Casimir bounds for spins 3/2 on an 8-site fragment of the square lattice

All 8 sites have spin s = 3/2. H = Σ J Sᵢ·Sⱼ over 8 bonds:
J = 1 on 1–2, 2–5, 3–4, 4–5, 5–6, 5–7, 6–8, 7–8
Bound E₀, the lowest of its 65,536 energies, by splitting H into solvable pieces.

Bounds are rounded outwards (lower ones down, upper ones up). Gaps, the slack and its shares come from the printed numbers.

If H is a sum of pieces, E₀ is at least the sum of their lowest eigenvalues. S(A) sums the spins on the sites A, so S(A)² = Σ s(s+1) + 2Σ Sᵢ·Sⱼ. Two such spins of sizes a and b, coupled to c (written a ⊗ b → c), have S(A)·S(B) = [c(c+1) − a(a+1) − b(b+1)]/2. Images are under the 4 symmetries generated by (6 7) and (1 3)(2 4).

Minimizing each bond, E₀ ≥ −8×(3/2)×(3/2 + 1) = −30. That would need S₅·S(2,4,6,7) = −4×3.75 = −15, below its minimum −10.5.

A star is a site with some of its neighbours. A linear program shares the couplings among stars:
  S₂·S(1,5) ≥ −(3/2)×(3 + 1) = −6; likewise S₄·S(3,5)
  S₆·S(5,8) ≥ −(3/2)×(3 + 1) = −6; likewise S₇·S(5,8)
So E₀ ≥ −2×6 − 2×6 = −24. Bicliques such as S(5,8)·S(6,7) gain nothing.

Any state's mean energy bounds E₀ from above. A collinear state with 2, 4, 6, 7 down satisfies every bond and gives −8×2.25 = −18. In a coupled state Sᵢ acts as gᵢS(A) (projection theorem), with g = 1 at first. Joining A to B adds the energy K times the product S(A)·S(B), where K = Σ J gᵢgⱼ over the bonds between them:
  Align S(1,3,5) to 9/2: g = 1/3.
  Align S(2,4) to 3: g = 1/2.
  Align S(6,7) to 3: g = 1/2.
  S(6,7) with S₈, 3 ⊗ 3/2 → 3/2: product (3.75 − 12 − 3.75)/2 = −6, K = 2×1×(1/2) = 1, energy −6; g scales by (12 − 6)/3.75 = 8/5 and −3/5.
  S(1,3,5) with S(6,7,8), 9/2 ⊗ 3/2 → 3: product (12 − 24.75 − 3.75)/2 = −8.25, K = 2×1×(1/3)×(4/5) = 8/15, energy −4.4; g scales by (24.75 − 8.25)/12 = 11/8 and −3/8.
  S(1,3,5,6,7,8) with S(2,4), 3 ⊗ 3 → 0: product (0 − 12 − 12)/2 = −12, K = 4×1×(11/24)×(1/2) = 11/12, energy −11.
So E₀ ≤ −6 − 4.4 − 11 = −21.4, with S = 0.

method | certified E₀ | relative gap to −22.529
8 bonds | ≥ −30.000 | 33%
+ 16 stars | ≥ −24.000 | 6.5%
+ 1 biclique | ≥ −24.000 | 6.5%
+ mixtures of S(A)², S(B)², S(A)·S(B) (<0.1 s) | ≥ −24.000 | 6.5%
SDP, ⟨O†O⟩ ≥ 0 for O linear in the spins (14 moments, <0.1 s) | ≥ −30.001 | 33%
SDP, O quadratic (168 moments, <0.1 s) | ≥ −22.603 | 0.33%
collinear | ≤ −18.000 | 20%
coupled | ≤ −21.400 | 5.0%
matrix-product state (13 multiplets kept, S = 0, 0.3 s) | ≤ −22.529 | 0

Uncertified ⟨Sᵢ·Sⱼ⟩, averaged over images, in the matrix-product state (coupled state in brackets): −3.35 (−2.75) on 1–2, −2.31 (−2.75) on 2–5, −2.64 (−2.20) on 5–6, −2.97 (−3.00) on 6–8. The last split's slack, −22.529 + 24 = 1.471, divides among its pieces by how far their means in that state (from unrounded correlations) exceed their minima:
piece | mean | minimum | share with images
S₆·S(5,8) | −5.606 | −6 | 54%
S₂·S(1,5) | −5.66 | −6 | 46%